Three-index conditions on a few orbitals: aminodiacetylene (C₄H₃N), (8e, 8o)

The model geometry is Cs, with these bond lengths in Å: C1–C2 1.20; C2–C3 1.35; C3–C4 1.22; C4–N 1.33; C1–H1 1.05; N–H2, N–H3 1.04. Angles: C2–C1–H1 180°, C1–C2–C3 180°, C2–C3–C4 180°, C3–C4–N 180°, H2–N–C4 115°, H2–N–H3 109°. H is the Coulomb Hamiltonian of 8 electrons in the 8 natural orbitals of a ¹A′ CASSCF/cc-pVDZ solution, with 13 inner orbitals (12 a′, 1 a″) kept full. This finite model is defined by its integrals in double precision, and its lower bounds say nothing about the continuum.

Orbitals (Cs labels; main atomic weights):
1 (a′): π(C–C); C3 2p 38%, C2 2p 31%, C4 2p 16%
2 (a″): π(C–C); C3 2p 33%, C2 2p 32%, C4 2p 18%
3 (a′): π(C1–C2, C3–C4); C1 2p 38%, C4 2p 23%, C2 2p 19%
4 (a″): π(C1–C2, C3–C4); C1 2p 32%, C4 2p 32%, C2 2p 18%
5 (a″): π*(C1–C2, C3–C4); C1 2p 33%, C4 2p 31%, C3 2p 18%
6 (a′): π*(C1–C2, C3–C4); C1 2p 34%, C4 2p 29%, C2 2p 22%
7 (a″): π*(C–C); C2/C3 2p 65%, C1 2p 18%
8 (a′): π*(C–C); C3 2p 33%, C2 2p 28%, C4 2p 22%

The determinant Φ with occupations |22220000⟩ lies at −207.5393 hartree. E is H's lowest singlet eigenvalue, in millihartree (mEh) from there, and −E will be called the correlation energy. On which orbitals must T1 and T2′ be imposed to mend the DQG lower bound?

Energy bounds are rounded outwards (lower ones down, upper ones up). The gaps and percentages that follow come from the printed numbers.

⟨H⟩ is linear in the one- and two-electron density matrices (the moments), so its minimum under conditions that every state obeys is a lower bound, here certified in interval arithmetic. The minimizing moments are called the optimum. With annihilators a, occupations n = a†a and their total N, ⟨B†B⟩ ≥ 0 for any linear combination B of monomials aa (D), a†a† (Q) or a†a (G). For aaa (T1) or a†aa (T2), the three-electron terms cancel in ⟨B†B + BB†⟩ ≥ 0. T2′ is ⟨B†B + CC†⟩ ≥ 0, where C is of type a†aa and B adds single annihilators to it. The moments are spin-invariant, and obey the sum rules ⟨X(N − 8)⟩ = ⟨XS_z⟩ = 0 for X = 1 or a†a.

Full CI (900 ¹A′ functions) gives a state Ψ with the leading weights |22220000⟩ 0.885, |22111100⟩ 0.015, |21211010⟩ 0.014, |12120101⟩ 0.012, |22202000⟩ 0.012, |22020200⟩ 0.011 and occupations 1.955, 1.951, 1.928, 1.925, 0.083, 0.077, 0.042, 0.040. Ψ proves E ≤ −136.555 and is numerically exact, so a lower bound's gap to that is its own slack. DQG gives E ≥ −150.12 in 0.3 s, a gap of 13.565 mEh, or 9.9% of the correlation energy.

Restricted to k orbitals, T1 and T2′ are matrices with one row for each operator, or k(2k² − k + 1) spin-adapted rows. The DQG optimum, with (uncertified) occupations 1.948, 1.944, 1.912, 1.909, 0.100, 0.092, 0.048, 0.047, violates them by over 10⁻⁵ on 2 of the 28 pairs, 18 of the 56 triples and 55 of the 70 quadruples of orbitals. An eigenvalue is the least value of a condition's mean square over B with coefficients of norm 1. Each line below adds the conditions on one of the most violated sets to DQG, or on all sets of a size at once, as separate matrices.
orbitals | rows | lowest eigenvalue | E ≥ | DQG gap closed
{2,8} | 14 | −0.0016 | −150.12 | 0%
{1,7} | 14 | −0.0015 | −150.12 | 0%
{1,6,7} | 48 | −0.0032 | −150.11 | 0.1%
{2,3,8} | 48 | −0.0031 | −150.11 | 0.1%
{1,4,7} | 48 | −0.0030 | −150.11 | 0.1%
{3,4,5,6} | 116 | −0.011 | −150.00 | 0.9%
{1,2,7,8} | 116 | −0.0072 | −149.97 | 1.1%
{1,4,6,7} | 116 | −0.0059 | −150.07 | 0.4%
{2,3,5,8} | 116 | −0.0055 | −150.08 | 0.3%
all pairs | 392 | – | −150.12 | 0%
all triples | 2688 | – | −150.03 | 0.7%
all quadruples | 8120 | – | −149.32 | 5.9%

Now grow the best of those quadruples, 1, 2 [π(C–C)] and 7, 8 [π*(C–C)], by adding each time the orbital that exposes the lowest eigenvalue. The DQG optimum violates T2′ on the set. Take B₁ = a†₂↓a₁↓a₁↑, B₂ = a†₇↓a₈↓a₁↑, B₃ = a†₇↑a₈↑a₁↑ and B₄ = a†₇↓a₈↑a₁↓ (braces are anticommutators).
rounded mean of | Ψ | DQG
{B₁†, B₁} = n₁↑n₁↓(1−n₂↓) + (1−n₁↑)(1−n₁↓)n₂↓ = n₂↓ + n₁↑n₁↓ − n₁↑n₂↓ − n₁↓n₂↓ | 0.0252 | 0.0255
{B₂†, B₂} = n₁↑(1−n₇↓)n₈↓ + (1−n₁↑)n₇↓(1−n₈↓) | 0.0146 | 0.0107
{B₃†, B₃} = n₁↑(1−n₇↑)n₈↑ + (1−n₁↑)n₇↑(1−n₈↑) | 0.0128 | 0.0060
{B₄†, B₄} = n₁↓(1−n₇↓)n₈↑ + (1−n₁↓)n₇↓(1−n₈↑) | 0.0122 | 0.0033
{B₁†, B₂} = [n₁↑ + (1−n₁↑)]a†₁↓a†₇↓a₈↓a₂↓ = a†₁↓a†₇↓a₈↓a₂↓ | −0.0053 | −0.0092
{B₁†, B₃} = [n₁↑ + (1−n₁↑)]a†₁↓a†₇↑a₈↑a₂↓ = a†₁↓a†₇↑a₈↑a₂↓ | −0.0028 | −0.0031
{B₁†, B₄} = −[n₁↓ + (1−n₁↓)]a†₁↑a†₇↓a₈↑a₂↓ = −a†₁↑a†₇↓a₈↑a₂↓ | 0.0025 | 0.0061
{B₂†, B₃} = −[n₁↑ + (1−n₁↑)]a†₇↑a†₈↓a₈↑a₇↓ = −a†₇↑a†₈↓a₈↑a₇↓ | 0.0012 | 0.0034
{B₂†, B₄} = [(1−n₇↓) + n₇↓]a†₁↑a†₈↓a₈↑a₁↓ = a†₁↑a†₈↓a₈↑a₁↓ | −0.0006 | −0.0007
{B₃†, B₄} = −[n₈↑ + (1−n₈↑)]a†₁↑a†₇↓a₇↑a₁↓ = −a†₁↑a†₇↓a₇↑a₁↓ | −0.0012 | −0.0041
For B = B₁ + B₂ − 2B₃ − 3B₄, the last column gives ⟨B†B + BB†⟩ = 0.0255 + 0.0107 + 4×0.0060 + 9×0.0033 − 2×0.0092 + 4×0.0031 − 6×0.0061 − 4×0.0034 + 6×0.0007 − 12×0.0041 = −0.0113, against 0.1708 in Ψ. With 116 rows on {1,2,7,8} (0.2 s), E ≥ −149.97: 1.1% of the DQG gap is closed.

Adding orbital 3, 4, 5 or 6 would expose an eigenvalue of −0.0017, −0.0015, −0.0022 or −0.0026, so 6 [π*(C1–C2, C3–C4)] is next. The previous optimum violates T1 on the enlarged set. For B = a₈↑a₆↑a₁↑, {B†, B} = n₁↑n₆↑n₈↑ + (1−n₁↑)(1−n₆↑)(1−n₈↑) = 1 − n₁↑ − n₆↑ − n₈↑ + n₁↑n₆↑ + n₁↑n₈↑ + n₆↑n₈↑ has the mean 0.0008 in Ψ, but −0.0013 in that optimum. With 230 rows on {1,2,6,7,8} (0.4 s), E ≥ −149.87: 1.8% of the DQG gap is closed.

Adding orbital 3, 4 or 5 would expose an eigenvalue of −0.0067, −0.0054 or −0.0054, so 3 [π(C1–C2, C3–C4)] is next. The previous optimum violates T1 on the enlarged set. For B = a₈↑a₃↑a₁↑, {B†, B} = n₁↑n₃↑n₈↑ + (1−n₁↑)(1−n₃↑)(1−n₈↑) = 1 − n₁↑ − n₃↑ − n₈↑ + n₁↑n₃↑ + n₁↑n₈↑ + n₃↑n₈↑ has the mean 0.0007 in Ψ, but −0.0008 in that optimum.
The previous optimum violates T2′ on the enlarged set. Take B₁ = a†₇↑a₆↑a₃↑ and B₂ = a†₇↑a₈↑a₁↑.
rounded mean of | Ψ | optimum
{B₁†, B₁} = n₃↑n₆↑(1−n₇↑) + (1−n₃↑)(1−n₆↑)n₇↑ = n₇↑ + n₃↑n₆↑ − n₃↑n₇↑ − n₆↑n₇↑ | 0.0147 | 0.0126
{B₂†, B₂} = n₁↑(1−n₇↑)n₈↑ + (1−n₁↑)n₇↑(1−n₈↑) | 0.0128 | 0.0060
{B₁†, B₂} = [(1−n₇↑) + n₇↑]a†₃↑a†₆↑a₈↑a₁↑ = a†₃↑a†₆↑a₈↑a₁↑ | 0.0119 | 0.0099
In the last column the cross term's size exceeds the Cauchy–Schwarz limit √(0.0126×0.0060) = 0.0087. For B = 2B₁ − 3B₂, ⟨B†B + BB†⟩ = 4×0.0126 + 9×0.0060 − 12×0.0099 = −0.0144, against 0.0312 in Ψ. With 402 rows on {1,2,3,6,7,8} (0.7 s), E ≥ −148.41: 13% of the DQG gap is closed.

Adding orbital 4 or 5 would expose an eigenvalue of −0.0099 or −0.0087, so 4 [π(C1–C2, C3–C4)] is next. The previous optimum violates T1 on the enlarged set. Take B₁ = a₇↑a₃↑a₁↑, B₂ = a₆↑a₄↑a₃↑ and B₃ = a₈↑a₃↑a₂↑.
rounded mean of | Ψ | optimum
{B₁†, B₁} = n₁↑n₃↑n₇↑ + (1−n₁↑)(1−n₃↑)(1−n₇↑) = 1 − n₁↑ − n₃↑ − n₇↑ + n₁↑n₃↑ + n₁↑n₇↑ + n₃↑n₇↑ | 0.0172 | 0.0204
{B₂†, B₂} = n₃↑n₄↑n₆↑ + (1−n₃↑)(1−n₄↑)(1−n₆↑) | 0.0134 | 0.0116
{B₃†, B₃} = n₂↑n₃↑n₈↑ + (1−n₂↑)(1−n₃↑)(1−n₈↑) | 0.0077 | 0.0062
{B₁†, B₂} = −[n₃↑ + (1−n₃↑)]a†₁↑a†₇↑a₆↑a₄↑ = −a†₁↑a†₇↑a₆↑a₄↑ | −0.0104 | −0.0125
{B₁†, B₃} = [n₃↑ + (1−n₃↑)]a†₁↑a†₇↑a₈↑a₂↑ = a†₁↑a†₇↑a₈↑a₂↑ | −0.0053 | −0.0078
{B₂†, B₃} = −[n₃↑ + (1−n₃↑)]a†₄↑a†₆↑a₈↑a₂↑ = −a†₄↑a†₆↑a₈↑a₂↑ | −0.0014 | 0.0002
For B = B₁ + B₂ + B₃, the last column gives ⟨B†B + BB†⟩ = 0.0204 + 0.0116 + 0.0062 − 2×0.0125 − 2×0.0078 + 2×0.0002 = −0.0020, against 0.0041 in Ψ.
The previous optimum violates T2′ on the enlarged set. Take B₁ = a†₂↓a₆↑a₄↑, B₂ = a†₄↓a₆↑a₂↑, B₃ = a†₃↓a₆↑a₁↑ and B₄ = a†₁↓a₆↑a₃↑.
rounded mean of | Ψ | optimum
{B₁†, B₁} = (1−n₂↓)n₄↑n₆↑ + n₂↓(1−n₄↑)(1−n₆↑) = n₂↓ − n₂↓n₄↑ − n₂↓n₆↑ + n₄↑n₆↑ | 0.0273 | 0.0281
{B₂†, B₂} = n₂↑(1−n₄↓)n₆↑ + (1−n₂↑)n₄↓(1−n₆↑) | 0.0225 | 0.0230
{B₃†, B₃} = n₁↑(1−n₃↓)n₆↑ + (1−n₁↑)n₃↓(1−n₆↑) | 0.0186 | 0.0203
{B₄†, B₄} = (1−n₁↓)n₃↑n₆↑ + n₁↓(1−n₃↑)(1−n₆↑) | 0.0121 | 0.0093
{B₁†, B₂} = −[n₆↑ + (1−n₆↑)]a†₄↑a†₄↓a₂↓a₂↑ = −a†₄↑a†₄↓a₂↓a₂↑ | −0.0100 | −0.0122
{B₁†, B₃} = [n₆↑ + (1−n₆↑)]a†₃↓a†₄↑a₂↓a₁↑ = a†₃↓a†₄↑a₂↓a₁↑ | −0.0024 | −0.0044
{B₁†, B₄} = −[n₆↑ + (1−n₆↑)]a†₁↓a†₄↑a₃↑a₂↓ = −a†₁↓a†₄↑a₃↑a₂↓ | −0.0018 | −0.0044
{B₂†, B₃} = −[n₆↑ + (1−n₆↑)]a†₂↑a†₃↓a₄↓a₁↑ = −a†₂↑a†₃↓a₄↓a₁↑ | −0.0018 | −0.0044
{B₂†, B₄} = [n₆↑ + (1−n₆↑)]a†₁↓a†₂↑a₄↓a₃↑ = a†₁↓a†₂↑a₄↓a₃↑ | −0.0024 | −0.0044
{B₃†, B₄} = −[n₆↑ + (1−n₆↑)]a†₁↑a†₁↓a₃↓a₃↑ = −a†₁↑a†₁↓a₃↓a₃↑ | −0.0090 | −0.0101
For B = B₁ + B₂ + B₃ + 2B₄, the last column gives ⟨B†B + BB†⟩ = 0.0281 + 0.0230 + 0.0203 + 4×0.0093 − 2×0.0122 − 2×0.0044 − 4×0.0044 − 2×0.0044 − 4×0.0044 − 4×0.0101 = −0.0090, against 0.0356 in Ψ. With 644 rows on {1,2,3,4,6,7,8} (1.7 s), E ≥ −146.19: 29% of the DQG gap is closed.

Orbital 5 [π*(C1–C2, C3–C4)] comes last. With 968 rows on {1,2,3,4,5,6,7,8} (4.4 s), E ≥ −138.178: 88% of the DQG gap is closed, and 1.623 mEh (1.2% of the correlation energy) is left.